Ground-state bootstrap of a double well coupled to two harmonic modes

On the whole of ℝ³, with ħ = 1, H = ½(p_x² + p_y² + p_z²) + V and
  V = 0.25(x² − 1)² − 0.5x + 2(y − x²/4)² + (z − x²)².
Bound the ground energy E₀ on both sides.

Bounds, including derived ones, are rounded outwards (lower ones down, upper ones up). Widths, growth factors and percentages come from the printed numbers, and keep two significant digits.

Expanded, V = 1.375x⁴ − x²y − 2x²z − 0.5x² + 2y² + z² − 0.5x + 0.25. The partial derivatives of V are
  V_x = 5.5x³ − 2xy − 4xz − x − 0.5
  V_y = −x² + 4y
  V_z = −2x² + 2z
Stationarity, ⟨[H, O]⟩ = 0, gives
  O = xp_x: ⟨p_x²⟩ = 5.5⟨x⁴⟩ − 2⟨x²y⟩ − 4⟨x²z⟩ − ⟨x²⟩ − 0.5⟨x⟩
  O = yp_y: ⟨p_y²⟩ = −⟨x²y⟩ + 4⟨y²⟩
  O = zp_z: ⟨p_z²⟩ = −2⟨x²z⟩ + 2⟨z²⟩
  O = p_x: 5.5⟨x³⟩ − 2⟨xy⟩ − 4⟨xz⟩ − ⟨x⟩ − 0.5 = 0
  O = p_y: −⟨x²⟩ + 4⟨y⟩ = 0
So E₀ = ⟨ε⟩, with ε = 4.125x⁴ − 2.5x²y − 5x²z − x² + 4y² + 2z² − 0.75x + 0.25.

Every state has ⟨O†O⟩ ≥ 0, and the ground state also has ⟨O†[H, O]⟩ ≥ 0, as O cannot lower its energy. For O = ∂_x + W, with a polynomial W, these are ⟨P⟩ ≥ 0 and ⟨N⟩ ≥ 0, where
  P = xV_x + W² − W_x, N = ½V_xx − 2WV_x + 0.5|∇W|², and likewise in the other variables.

From below:
  O = ∂_x − 0.3 + 0.4x − 0.1y − 0.2z + 0.5x²: P₁ = 5.75x⁴ + 0.4x³ − 2.1x²y − 4.2x²z − 1.14x² − 0.08xy − 0.16xz + 0.01y² + 0.04yz + 0.04z² − 1.74x + 0.06y + 0.12z − 0.31
  O = ∂_y + 1.9y − 0.5x²: P₂ = 0.25x⁴ − 2.9x²y + 7.61y² − 1.9
  O = ∂_z + 0.1x + 1.3z − 1.3x²: P₃ = 1.69x⁴ − 0.26x³ − 5.38x²z + 0.01x² + 0.26xz + 3.69z² − 1.3
  ε − 0.5P₁ − 0.5P₂ − 0.5P₃ = 0.28x⁴ − 0.07x³ − 0.21x²z − 0.435x² + 0.04xy − 0.05xz + 0.19y² − 0.02yz + 0.135z² + 0.12x − 0.03y − 0.06z + 2.005
This equals 1.63 + vᵀGv, where the positive pivots of G's Gaussian elimination show that it is a sum of squares:
  v = (z, y, x², x, 1), G = [0.135, −0.01, −0.105, −0.025, −0.03; −0.01, 0.19, 0, 0.02, −0.015; −0.105, 0, 0.28, −0.035, −0.234; −0.025, 0.02, −0.035, 0.033, 0.06; −0.03, −0.015, −0.234, 0.06, 0.375], pivots ≈ 0.14, 0.19, 0.20, 0.012, 0.015
Hence E₀ ≥ 1.63.

Give weight 1 to x and weight 2 to y, z and each momentum. Both conditions, for all O up to a total weight, and stationarity, for products of two such O, form a semidefinite program in the moments. Its least and greatest ⟨H⟩ bound E₀, and its duals are checked exactly. The width between the bounds is relative to the zero-point energy, E₀ − min V ≈ 2.84.

constraints | free moments | lower | upper | width | seconds
⟨V⟩ with position moments only | 13 | −0.5518 | none | — | 0.01
weight 2, without ⟨O†[H, O]⟩ ≥ 0 | 9 | 1.79 | none | — | 0.02
weight 2 (8 operators) | 10 | 1.79 | 3.31 | 0.54 | 0.03
weight 3 (14 operators) | 28 | 2.271 | 2.383 | 0.039 | 0.09
weight 4 (35 operators) | 60 | 2.28357 | 2.28391 | 1.2×10⁻⁴ | 1
weight 5 (56 operators) | 136 | 2.2836899 | 2.2836937 | 1.3×10⁻⁶ | 6
weight 6 (112 operators) | 221 | 2.28369203 | 2.28369204 | 3.5×10⁻⁹ | 75

Trial states give E₀ ≤ 2.40 (Hartree product) and E₀ ≤ 2.28369251 (24 oscillator states a variable). The bootstrap's upper bound passes the first at weight 3.

With constraints left out at weight 4, each bound's distance from the opposite end of the best interval, [2.28369203, 2.28369204], grows by the factor in brackets:

restriction | lower | upper
momenta appear in no product | 2.246 (×310) | 3.13 (×3900)
no product of two momenta | 2.2826 (×8.9) | 2.2862 (×12)
⟨O†O⟩ only without momenta | 1.85 (×3600) | 2.298 (×66)
⟨O†O⟩ only to weight 3 | 2.2812 (×20) | 2.2871 (×16)
no O of weight 4 acts on y | 2.28331 (×3.1) | 2.2871 (×16)

The same constraints bound other means. The further columns are uncertified.

mean of | certified at weight 4 | a loose optimum at weight 2, without ⟨O†[H, O]⟩ ≥ 0 | Hartree product state
x | [0.37204, 0.37287] | 0.10 | 0.25
y | [0.13058, 0.13075] | 0.29 | 0.099
z | [0.52232, 0.52299] | 1.16 | 0.40
x² | [0.52232, 0.52299] | 1.16 | 0.40
y² | [0.27551, 0.27555] | 0.34 | 0.26
z² | [0.73569, 0.73625] | 1.74 | 0.51
xy | [0.08211, 0.08222] | 0.079 | 0.025
yz | [0.09836, 0.09850] | 0.35 | 0.039
xz | [0.31174, 0.31218] | 0.30 | 0.10

The covariance of x and y is in [0.03335, 0.03364], so they are correlated. The variance of y is at least 0.258, so the dipole sum rule makes its polarizability at least 4 × 0.258² ≥ 0.266. A Gaussian with variances 0.29, 0.25 and 0.35, centred at (0.2, 0.08, 0.33), gives E₀ ≤ 2.446, above the best upper bound by 5.7% of the zero-point energy.